The first heavy-hole miniband of a Ge/SiGe superlattice with seven layers in 12.1 nm

At zero in-plane momentum, a heavy hole's envelope u(z) has H = −(d/dz) p (d/dz) + V, with p = (38.1/m) meV nm² for a relative mass m. These model layers repeat without end:

layer | material | d (nm) | V (meV) | m
1 | Si0.3Ge0.7 | 0.8 | 210 | 0.22
2 | Ge | 2 | 0 | 0.2
3 | Si0.3Ge0.7 | 2 | 210 | 0.22
4 | Ge | 2.5 | 0 | 0.2
5 | Si0.15Ge0.85 | 0.8 | 100 | 0.21
6 | Si0.3Ge0.7 | 2 | 210 | 0.22
7 | Ge | 2 | 0 | 0.2

Enclose miniband 1 for all Bloch vectors, in meV.

All bounds are rounded outwards (lower ones down, upper ones up). Widths, gaps and percentages come from the printed bounds.

A free (Neumann) cut lets u jump, so it can only lower the levels. A hard (Dirichlet) one forces u = 0, and can only raise them. Neither leaves any dependence on the Bloch vector. Cutting all seven interfaces leaves boxes with levels V + p(jπ/d)², from j = 0 if free and j = 1 if hard. Here p ≈ 173.182, 190.50, 173.182, 190.50, 181.43, 173.182, 190.50 and pπ²/d² ≈ 2670.7, 470.04, 427.31, 300.83, 2797.9, 427.31, 470.04. Rounded outwards, the free levels start 0, 0 and the hard ones 301, 471.

Cutting through the middles of layers 1, 3 and 6 leaves three wells.

between layers | lowest free levels ≥ | lowest hard levels ≤
1 and 3 | 69.5 | 180.7
3 and 6 | 66.8, 212.2 | 90.9, 335.9
6 and 1 | 69.5 | 180.7

Sorted, these put miniband 1 in [66.8, 90.9] and miniband 2 above 69.5, which doesn't separate them.

Each level is certified by a count. A layer's solution with end values u and w gives ⟨H − E⟩ = a(u² + w²) − 2buw, where q = √(|E − V|/p), a = pq cot qd and b = pq/sin qd (hyperbolic if E < V). Adding these forms gives an exact Schur complement, a cyclic matrix in which neighbouring interfaces couple by −b (the last by +b if u is antiperiodic). So the levels below E number Σ ⌊qd/π⌋, over layers with E > V, plus that matrix's negative pivots (Wittrick–Williams).

By Floquet theory the bottom of miniband 1 is the first periodic level. At E = 68.3, with p and q unrounded in the later columns:

layer | E − V | q | qd | a | b
1 | −141.7 | 0.9046 | 0.724 | 253.007 | 198.678
2 | 68.3 | 0.5988 | 1.198 | 44.669 | 122.501
3 | −141.7 | 0.9046 | 1.809 | 165.290 | 52.734
4 | 68.3 | 0.5988 | 1.497 | 8.440 | 114.378
5 | −31.7 | 0.4180 | 0.334 | 235.177 | 222.614
6 | −141.7 | 0.9046 | 1.809 | 165.290 | 52.734
7 | 68.3 | 0.5988 | 1.198 | 44.669 | 122.501

From the interface before layer 1, the diagonal is 297.676, 297.676, 209.959, 173.730, 243.617, 400.467, 209.959 and the corner entry −122.501. These rounded entries have pivots 298, 165, 119, 150, 157, 84.0, 1.1, of the same signs as the exact ones, so the count is 0 + 0 = 0 and the bottom is above 68.3.

The top of miniband 1 is the first antiperiodic level. At E = 74.9:

layer | E − V | q | qd | a | b
1 | −135.1 | 0.8832 | 0.707 | 251.36 | 199.46
2 | 74.9 | 0.6270 | 1.254 | 39.15 | 125.70
3 | −135.1 | 0.8832 | 1.766 | 162.17 | 53.87
4 | 74.9 | 0.6270 | 1.568 | 0.38 | 119.45
5 | −25.1 | 0.3719 | 0.298 | 233.44 | 223.47
6 | −135.1 | 0.8832 | 1.766 | 162.17 | 53.87
7 | 74.9 | 0.6270 | 1.254 | 39.15 | 125.70

From the interface before layer 1, the diagonal is 290.51, 290.51, 201.32, 162.55, 233.82, 395.61, 201.32 and the corner entry 125.70. These rounded entries have pivots 291, 154, 98.4, 133, 127, 1.1, −21.6, of the same signs as the exact ones, so the count is 0 + 1 = 1 and the top is below 74.9.

Bisecting on the same count gives the levels for each choice of cut:

cut at | bottom ≥ | top ≤ | excess over the last row's width | time
every interface | 0 | 301 | 4524% | –
every barrier | 66.8 | 90.9 | 270% | 0.2 s
middle of layer 1 only | 68.23 | 75.69 | 15% | 0.1 s on average
middle of layer 2 only | 65.9 | 76.4 | 61% | –
middle of layer 3 only | 67.8 | 78.9 | 71% | –
middle of layer 4 only | 66.2 | 78.1 | 83% | –
middle of layer 5 only | 47.4 | 77.5 | 362% | –
middle of layer 6 only | 68.34 | 75.13 | 4.3% | –
middle of layer 7 only | 65.0 | 75.3 | 58% | –
no cut | 68.35 | 74.86 | – | 0.1 s

The free cut in layer 3 loses about 0.55 at the bottom. Adding γu² just after it and subtracting γu² just before it changes nothing in the uncut crystal, but makes the bound 68.19 at γ = 10, 68.35 at γ = 21 and 67.69 at γ = 42 meV nm. These γ are chosen from the uncut crystal's edge state, as about half, once and twice its p(du/dz)/u ≈ 21.0 there.

With no cut, the bottom is also at most 68.36 and the top at least 74.85, so the width lies in [6.49, 6.51]. Miniband 2 starts in [78.93, 78.94], so the gap above lies in [4.07, 4.09].